Handy–Bessis bounds for the well 0.5x⁸ + 2x⁷ − 10x⁵

A particle on the whole line has H = p² + V, with V = 0.5x⁸ + 2x⁷ − 10x⁵ and ħ = 2m = 1. Bound the lowest level, E₀.

Bounds, including derived ones, are rounded outwards (lower ones down, upper ones up). Widths come from the printed numbers.

The lowest state has no node, so μₜ = ∫xᵗψ dx are the moments of a positive measure. For a test function h, (H − E)h = R with
  R = −h″ + (0.5x⁸ + 2x⁷ − 10x⁵ − E)h.
At E = E₀, ∫Rψ dx = 0. Taking h = xᵗ gives
  0.5μₜ₊₈ + 2μₜ₊₇ − 10μₜ₊₅ − Eμₜ − t(t − 1)μₜ₋₂ = 0
With μ₀ = 1, in terms of E, μ₁, μ₂, μ₃, μ₅, μ₆ and μ₇,
  μ₈ = 2E + 20μ₅ − 4μ₇
  μ₉ = −8E + 2Eμ₁ − 80μ₅ + 20μ₆ + 16μ₇
  μ₁₀ = 4 + 32E − 8Eμ₁ + 2Eμ₂ + 320μ₅ − 80μ₆ − 44μ₇
  μ₁₁ = −16 − 88E + 12μ₁ + 32Eμ₁ − 8Eμ₂ + 2Eμ₃ − 880μ₅ + 320μ₆ + 96μ₇

Their Hankel matrix must be positive. For instance,
  μ₆μ₈ − μ₇² = 2Eμ₆ + 20μ₅μ₆ − 4μ₆μ₇ − μ₇² ≥ 0
Where that fails, some h has R > 0, which the integral above forbids at E₀. At E = −22,
  h = x⁶ − 3x⁵ − 2x³ + 28x² − 40.8x + 18
  h″ = 30x⁴ − 60x³ − 12x + 56
  R = 0.5x¹⁴ + 0.5x¹³ − 6x¹² − 11x¹¹ + 40x¹⁰ + 35.6x⁹ − 52.6x⁸ − 244x⁷ + 430x⁶ − 246x⁵ − 30x⁴ + 16x³ + 616x² − 885.6x + 340
R is positive, with minimum 0.25 at x ≈ 1.56. As h > 0 too, the local energy E + R/h exceeds E, and E₀ > −22 (Barta).
At E = 0,
  h = x⁸ − 4x⁷ + 10x⁵ + 5x⁴ − 7x³ − 10x² − 20x − 2
  h″ = 56x⁶ − 168x⁵ + 200x³ + 60x² − 42x − 20
  R = 0.5x¹⁶ − 8x¹⁴ − 5x¹³ + 62.5x¹² + 6.5x¹¹ − 119x¹⁰ − 80x⁹ + 29x⁸ + 96x⁷ + 144x⁶ + 188x⁵ − 200x³ − 60x² + 42x + 20
R is positive, with minimum 2.4 at x ≈ 0.650. Here h changes sign at x ≈ −0.105 and 1.88. Kept only where h < 0, so that hR < 0, the test function is a trial state of energy below E, so E₀ < 0.
The table has the best bounds found as more moments are used, each with an exactly checked h. Diagonalization guides the search for E. The interval's width is relative to the first excitation energy, E₁ − E₀ ≈ 16.7.

moments up to | matrix size | E₀ | width | seconds
x⁸ | 5 | ≥ −30.0 | — | 0.03
x¹⁰ | 6 | ≥ −30.0 | — | 0.04
x¹² | 7 | ≥ −23.4 | — | 0.05
x¹⁴ | 8 | [−20.4, 1.3] | 1.3 | 0.08
x¹⁶ | 9 | [−20.4, −5.9] | 0.87 | 0.08
x²⁰ | 11 | [−17.5, −14.1] | 0.20 | 0.09
x²⁴ | 13 | [−17.1, −16.15] | 0.057 | 0.1
x²⁸ | 15 | [−16.52, −16.27] | 0.015 | 0.2
x³² | 17 | [−16.487, −16.427] | 0.0036 | 0.3
x⁴⁰ | 21 | [−16.4473, −16.4437] | 2.2×10⁻⁴ | 0.5

Any positive factor may multiply both the measure and the test function, which changes the recursion. With moments up to x²⁴, and factors scaled to the diagonalized state's size:

factor | E₀ | width
exp(−0.05x²) | [−17.0, −16.13] | 0.052
exp(−0.1x²) | [−17.0, −16.10] | 0.054
exp(−0.3x²) | [−16.83, −15.97] | 0.051
exp(−0.01x⁴) | [−16.95, −16.15] | 0.048
exp(−0.03x⁴) | [−16.82, −16.15] | 0.040
exp(−0.07x⁴) | [−16.63, −16.15] | 0.029

With the factor exp(−0.07x⁴),
  R = −h″ + 0.56x³h′ + (0.5x⁸ + 2x⁷ − 0.0784x⁶ − 10x⁵ + 0.84x² − E)h
  0.5μₜ₊₈ + 2μₜ₊₇ − 0.0784μₜ₊₆ − 10μₜ₊₅ + 0.28(2t + 3)μₜ₊₂ − Eμₜ − t(t − 1)μₜ₋₂ = 0
At E = −19,
  h = x⁸ − 3x⁷ − 4x⁵ + 43x⁴ − 82x³ + 70.7x² − 32.6x + 8.1
  h′ = 8x⁷ − 21x⁶ − 20x⁴ + 172x³ − 246x² + 141.4x − 32.6
  h″ = 56x⁶ − 126x⁵ − 80x³ + 516x² − 492x + 141.4
  R = 0.5x¹⁶ + 0.5x¹⁵ − 6.0784x¹⁴ − 11.7648x¹³ + 43.5x¹² + 45.3136x¹¹ − 86.7012x¹⁰ − 312.7512x⁹ + 772.30712x⁸ − 759.80416x⁷ + 401.80496x⁶ − 237.64x⁵ + 955.572x⁴ − 1523.64x³ + 834.104x² − 127.4x + 12.5
R is positive, with minimum 0.19 at x ≈ 1.03. Also h > 0, so E₀ > −19.

moments up to | E₀ with this factor | width | seconds
x⁸ | ≥ −29.1 | — | 0.02
x¹⁰ | [−27.0, 11.7] | 2.3 | 0.05
x¹² | [−24.1, −1.1] | 1.4 | 0.06
x¹⁴ | [−19.8, −2.4] | 1.0 | 0.08
x¹⁶ | [−18.4, −8.2] | 0.61 | 0.09
x²⁰ | [−17.6, −15.7] | 0.11 | 0.1
x²⁴ | [−16.63, −16.15] | 0.029 | 0.2
x²⁸ | [−16.51, −16.397] | 0.0068 | 0.2
x³² | [−16.457, −16.432] | 0.0015 | 0.3
x⁴⁰ | [−16.4457, −16.44465] | 6.3×10⁻⁵ | 0.6

Let E* be the lowest level for V = 0.5x⁸ + x⁷ − 10x⁵. With test functions exp(−0.07x⁴) h,
  R = −h″ + 0.56x³h′ + (0.5x⁸ + x⁷ − 0.0784x⁶ − 10x⁵ + 0.84x² − E)h
  0.5μₜ₊₈ + μₜ₊₇ − 0.0784μₜ₊₆ − 10μₜ₊₅ + 0.28(2t + 3)μₜ₊₂ − Eμₜ − t(t − 1)μₜ₋₂ = 0
  μ₈ = (1250E − 1050μ₂ + 12500μ₅ + 98μ₆ − 1250μ₇)/625
  μ₉ = (−2500E + 1250Eμ₁ + 2100μ₂ − 1750μ₃ − 25000μ₅ + 12304μ₆ + 2598μ₇)/625
At E = −60,
  h = x⁶ − 9x⁵ + 32.7x⁴ − 61.5x³ + 63.46x² − 34.33x + 7.72
  h′ = 6x⁵ − 45x⁴ + 130.8x³ − 184.5x² + 126.92x − 34.33
  h″ = 30x⁴ − 180x³ + 392.4x² − 369x + 126.92
  R = 0.5x¹⁴ − 3.5x¹³ + 7.2716x¹² − 7.3444x¹¹ + 57.66632x¹⁰ − 275.8834x⁹ + 583.754736x⁸ − 656.948528x⁷ + 503.410752x⁶ − 772.18x⁵ + 2056.3816x⁴ − 3558.062x³ + 3421.6848x² − 1690.8x + 336.28
R is positive, with minimum 0.025 at x ≈ 1.87. Also h > 0, so E* > −60.
Moments up to x⁴⁰ put E* in [−54.9086, −54.90738], and E* − E₀ in [−38.46395, −38.46168].